Quantum free energy of scalar vibrations on a two-dimensional net with coordination 2, 4, 5 and 7 at T = 1/8

The infinite net has sites A, B, C and D in each cell (r₁,r₂). The bonds are A–A(0,1), A–B, A–D, A–D(0,−1), B–C(−1,0), C–D, C–D(0,−1), C–D(0,1), D–D(0,1) and their translates, where a bare letter means cell 0. Each site has one displacement u, with mass 1 and a pinning energy (1/2)u². Bonds have energy ½κ(u − u′)², with κ = 1 on every bond. With ħ and Boltzmann's constant 1, bound W, the excess of the quantum over the classical free energy per mode.

Bounds are rounded outwards (lower ones down, upper ones up), and the gaps between them come from the printed numbers.

W is the mean of g = T ln(sinh y/y), y = 4√x, over the eigenvalues x = ω² of D, the matrix of force constants. As a sum of T ln(1 + x/ν²) over Matsubara frequencies ν, g(x) has derivatives of alternating sign. The absolute entries of D map the site weights (2, 1, 2, 4) to (25, 7, 23, 50), at most 25/2 times as much, so x ≤ 25/2, and pinning gives x ≥ 1.

Summing the squares in a row of Dᵏ gives the diagonal of D²ᵏ.
At A, D²: 6² + 5×1² = 41; D⁴: 41² + 2×12² + 2×11² + 9² + 4×2² + 7×1² = 2315; D⁶: 301² + 2×121² + 2×99² + 69² + 2×35² + 2×32² + 4×15² + 3×14² + 2×4² + 4×2² + 11×1² = 150291.
At B, D²: 3² + 2×1² = 11; D⁴: 11² + 9² + 8² + 7×1² = 273; D⁶: 69² + 54² + 50² + 4×15² + 3×14² + 8×2² + 12×1² = 11709; D⁸: 522² + 364² + 273² + 4×167² + 144² + 2×142² + 2×41² + 4×38² + 2×37² + 4×19² + 6×18² + 2×15² + 2×4² + 12×2² + 8×1² = 667931.
At C, D²: 5² + 4×1² = 29; D⁴: 29² + 2×12² + 11² + 8² + 4×2² + 7×1² = 1337; D⁶: 188² + 2×121² + 101² + 54² + 4×32² + 4×16² + 2×15² + 14² + 8×2² + 10×1² = 83551.
At D, D²: 8² + 7×1² = 71; D⁴: 71² + 2×13² + 4×12² + 11² + 4×2² + 7×1² = 6099; D⁶: 653² + 2×145² + 4×121² + 101² + 2×38² + 2×35² + 2×16² + 4×15² + 14² + 2×4² + 2×3² + 4×2² + 7×1² = 544243.

For k = 0, 1, …, the moments mₖ = ⟨xᵏ⟩ begin 1, 11/2, 38, 298, 2506, 21958, 394897/2, 1806478. The means of (25/2 − x)xᵏ begin 7, 123/4, 177, 1219, 9367, 154053/2. Those of (x − 1)xᵏ begin 9/2, 65/2, 260, 2208, 19452, 350981/2, and with both factors 95/4, 585/4, 1042, 8148.

A Gauss, Radau or Lobatto rule replaces the spectrum by a few weighted nodes with the same moments up to order K, fixing none, one or both ends of x's range as nodes. The others are the roots of a polynomial that is orthogonal under the weight which vanishes at those ends. The rule integrates a Hermite interpolant of g, whose remainder has one sign, so rules with a node at 1 give lower bounds and the others upper bounds.
K = 1: Lobatto gives (14/23) g(1) + (9/23) g(25/2) ≈ 0.146 + 0.528, so W ≥ 0.674.
   Gauss gives g(11/2), so W ≤ 0.807.
K = 2: Radau gives (31/112) g(1) + (81/112) g(65/9) ≈ 0.066 + 0.694, so W ≥ 0.760.
   Radau gives (196/227) g(123/28) + (31/227) g(25/2) ≈ 0.601 + 0.184, so W ≤ 0.785.
K = 3: Lobatto gives (939/4508) g(1) + 0.72604 g(117/19) + (364/5543) g(25/2) ≈ 0.05000 + 0.62963 + 0.08865, so W ≥ 0.7682.
   Gauss, from the roots of 31x² − 356x + 780, gives 0.54329 g(2.9476) + 0.45671 g(8.5363) ≈ 0.28845 + 0.48726, so W ≤ 0.7758.
K = 4: Radau, from the roots of 455x² − 5944x + 16640, gives 0.11102 g(1) + 0.529095 g(4.06329) + 0.359883 g(9.00045) ≈ 0.026648 + 0.349375 + 0.396871, so W ≥ 0.7728.
   Radau, from the roots of 4695x² − 49444x + 98484, gives 0.47553 g(2.6675) + 0.5013 g(7.864) + 0.02314 g(25/2) ≈ 0.2356 + 0.5080 + 0.0312, so W ≤ 0.7748.
K = 5: Lobatto, from the roots of 53735x² − 657960x + 1694096, gives 0.09076 g(1) + 0.494796 g(3.68192) + 0.40462 g(8.5626) + 0.009827 g(25/2) ≈ 0.02178 + 0.30579 + 0.43252 + 0.01327, so W ≥ 0.77336.
   Gauss, from the roots of 619x³ − 10501x² + 51344x − 67816, gives 0.3193 g(2.138) + 0.39972 g(5.4883) + 0.28094 g(9.3385) ≈ 0.13528 + 0.32178 + 0.31701, so W ≤ 0.77407.
K = 6: Radau, from the roots of 105416x³ − 1933219x² + 10636760x − 16848064, gives 0.04904 g(1) + 0.35943 g(2.7603) + 0.34044 g(6.1242) + 0.251088 g(9.45448) ≈ 0.01177 + 0.18235 + 0.29419 + 0.28550, so W ≥ 0.77381.
   Radau, from the roots of 2274994x³ − 37098931x² + 172957900x − 217880332, gives 0.290406 g(2.04247) + 0.39571 g(5.1372) + 0.3112154 g(9.127605) + 0.0026695 g(25/2) ≈ 0.119069 + 0.305115 + 0.346215 + 0.003604, so W ≤ 0.77401.

Gaps are relative to the last row's midpoint, W ≈ 0.774, and some odd K are skipped.
K | W ≥ | W ≤ | gap/W
6 | 0.77381 | 0.77401 | 0.026%
7 | 0.773873 | 0.773949 | 0.0098%
8 | 0.773908 | 0.773937 | 0.0037%
10 | 0.7739171 | 0.7739213 | 0.00054%
12 | 0.77391878 | 0.77391941 | 8.1×10⁻⁵%
These rules and 20 exact moments took 0.08 s. The Wigner–Kirkwood series begins 11/6 − 304/45 + 152576/2835 − 366592/675 ≈ −494.2, with growing terms. Over a range of T, K = 8 gives:
T | W ≥ | W ≤
1/2 | 0.385662 | 0.385663
1/4 | 0.590220 | 0.590224
1/8 | 0.773908 | 0.773937
1/16 | 0.908926 | 0.908981
1/32 | 0.998095 | 0.998163

Doubling the mass of every D changes the moments to 1, 9/2, 195/8, 147, 30279/32, …, and K = 12 then gives 0.68372055 ≤ W′ ≤ 0.68372120. The reduced isotopic partition-function ratio r per D has ln r = 4(W − W′)/T, so 2.886322 ≤ ln r ≤ 2.886364, where Bigeleisen and Mayer's first-order formula gives 10.7.